Bosons with attraction between neighbours on the square tube at filling 1

Each site of the infinite square tube (four legs, joined by a ring of rungs at every step) holds any number of bosons, n = b†b. A site has 2 leg bonds and 2 rung bonds.
H = −Σ_leg K_ij − Σ_rung K_ij − (3/2) Σ_leg n_i n_j − (3/2) Σ_rung n_i n_j + Σ u_i, with K_ij = b_i†b_j + h.c. and u = 15n(n − 1).
Bound e, the lowest energy per site at mean density ⟨n⟩ = 1.

Bounds and percentage ranges are rounded outwards (lower ends down, upper ends up). Gaps and other percentages come from the printed numbers.

Anderson's bound writes H as a sum of overlapping cluster Hamiltonians h, each at least its lowest level. Single bonds need no chemical potential here. Each h conserves N = Σ n, so small N can be diagonalized (levels at or near the minimum are rounded down, to certified floors). For the tail of large N, h is bounded by a sum of one-site floors, since ±K_ij ≤ n_i + n_j, and 2n_i n_j ≤ n_i² + n_j².
A leg bond has h = −K₁₂ − (3/2)n₁n₂ + ¼(u₁ + u₂). On |1, 1⟩, |2, 0⟩ (symmetrized) it is [−3/2, −2; −2, 15/2]. For N = 0…2 the lowest levels are 0, −1, −1.9245. For whole n the floor is 3n² − 4.75n ≥ 5n − 7.5 on each end, so h ≥ 5N − 15, which is at least 0 from N = 3 on.
A rung bond has the same h as a leg bond.
So e ≥ −1.9245 − 1.9245 ≥ −3.849.

For the star of bonds around a site, let h be 0.8u − 7.62n at the centre, plus the mean of 0.1u + 1.26n − K − 1.5n n_centre over its 2 leg neighbours, plus the mean of 0.1u + 1.26n − K − 1.5n n_centre over its 2 rung neighbours. For N = 0…10 the lowest levels are 0, −7.739, −8.066, −8.297, −8.431, −8.4458, −7.455, −6.292, −4.952, −3.387, −1.173. For whole n the floor is 10.5n² − 21.62n ≥ n − 12.12 on the centre, 0.375n² − 0.62n ≥ n − 1.74 on each of 2 tips and 0.375n² − 0.62n ≥ n − 1.74 on each of 2 tips, so h ≥ N − 19.08, which is at least −8.08 from N = 11 on. The stars add up to H with u replaced by u − 5.1n, so e ≥ 5.1 − 8.4458 ≥ −3.346.

Trial states bound e from above. The best Gutzwiller product of one-site states that was found has n = 1. On-site energy 0, neighbours' interaction −3 and hopping 0 give e ≤ −3.000. Products of clusters of 2 sites, holding 1/2 of the rung bonds, give −3.063. A pair gas starts from n = 1 everywhere, with energy −3. Exciting a bond to (|2, 0⟩ + |0, 2⟩)/√2 costs Δ = 63/2, with matrix element τ = 2 on leg and rung bonds. Let ψ be the square root of a distribution that excites disjoint bonds with weight y² each, y = 0.062. As ψ ≥ 0 and no off-diagonal element of H is positive, other hops can be dropped, and a bond that is excited with probability w adds at most w(Δ − 2τ/y). The monomer–dimer recursion gives w ≥ 0.003743. With 1 and 1 bonds per site that adds at most −0.247, so e ≤ −3.247. Matrix-product states of bond dimension 2, 4, 8 and 12 give −3.085, −3.184, −3.246 and −3.258.

In the table, a cluster's bonds first have equal weights within a class, each with its share of its ends. Then each u, n, K_ij and n_i n_j gets its own weight. The chemical potential is optimized for every entry. Sectors up to the listed N are certified one by one, on symmetric states, which hold the lowest level by Perron–Frobenius. A double star is a bond and every bond that touches it. 'With all neighbours' adds every adjacent site, and all bonds among them. Gaps from the reweighted bounds to −3.258 are relative to T = 0.528, the size of the hopping energy in the matrix-product state.
clusters | sites | N ≤ | states in the largest sector | e ≥ (equal) | e ≥ (reweighted) | gap | seconds
bonds | 2, 2 | 24 | 13 | −3.849 | −3.849 | 112% | 0.1
4-rings | 4, 4 | 8 | 45 | −3.558 | −3.504 | 47% | 0.2
stars | 5 | 11 | 448 | −3.417 | −3.346 | 17% | 0.5
two 4-rings on one bond | 6, 6, 6 | 11 | 2184 | −3.431 | −3.374 | 22% | 3
double stars | 8, 8 | 17 | 58773 | −3.390 | −3.306 | 9.1% | 79
bonds with all neighbours | 8, 8 | 17 | 88605 | −3.384 | −3.302 | 8.3% | 150
sections 2 sites long | 8 | 14 | 7812 | −3.383 | −3.383 | 24% | 0.6

Once averaged over the lattice's symmetries, a state has the same ⟨n⟩, ⟨u⟩ and ⟨K⟩ throughout each class, and reweighting exploits that. The optimum of the equally weighted bonds with all neighbours has these uncertified averages:
part | averages | its best share of the class's u or K
α: 2 sites of degree 4 | ⟨n⟩ = 1.00, ⟨u⟩ = 0.45 | 0.31
β: 2 sites of degree 1 | ⟨n⟩ = 1.00, ⟨u⟩ = 0.19 | 0.01
γ: 4 sites of degree 2 | ⟨n⟩ = 1.00, ⟨u⟩ = 0.36 | 0.04
1 leg bond α–α | ⟨K⟩ = 0.31 | 0.24
2 leg bonds α–β | ⟨K⟩ = 0.42 | 0.15
4 rung bonds α–γ | ⟨K⟩ = 0.35 | 0.31
2 leg bonds γ–γ | ⟨K⟩ = 0.51 | 0.02
δ: 2 sites of degree 4 | ⟨n⟩ = 1.00, ⟨u⟩ = 0.43 | 0.55
ε: 4 sites of degree 2 | ⟨n⟩ = 1.00, ⟨u⟩ = 0.34 | 0.06
ζ: 2 sites of degree 2 | ⟨n⟩ = 1.00, ⟨u⟩ = 0.34 | 0.03
1 rung bond δ–δ | ⟨K⟩ = 0.30 | 0.37
4 leg bonds δ–ε | ⟨K⟩ = 0.38 | 0.59
2 rung bonds δ–ζ | ⟨K⟩ = 0.35 | 0.28
2 rung bonds ε–ε | ⟨K⟩ = 0.47 | 0.03
1 rung bond ζ–ζ | ⟨K⟩ = 0.49 | 0.01
After reweighting, ⟨u⟩ = 0.35 on sites, ⟨K⟩ = 0.34 on leg bonds and ⟨K⟩ = 0.33 on rung bonds. Leaving the weights of n, of u or of the bonds unoptimized gives −3.313, −3.372 or −3.374. With all weights free, also making equivalent sites agree on every P(n) up to n = 4 adds nothing visible. Thus −3.302 ≤ e ≤ −3.258, and the Gutzwiller bound is too high by 48% to 58% of T.

With the hopping scaled by s, using reweighted stars:
s | e ≥ | Gutzwiller e ≤ | its largest |⟨b⟩|
1/4 | −3.018 | −3.000 | 0
1/2 | −3.074 | −3.000 | 0
3/4 | −3.180 | −3.000 | 0
5/4 | −3.584 | −3.000 | 0
3/2 | −3.902 | −3.100 | 0.47
2 | −4.788 | −3.858 | 0.71
As e is concave in s, the true hopping energy at s = 1 is at least (−3.902 + 3.258)/0.5 = −1.288 and at most (−3.258 + 3.074)/0.5 = −0.368.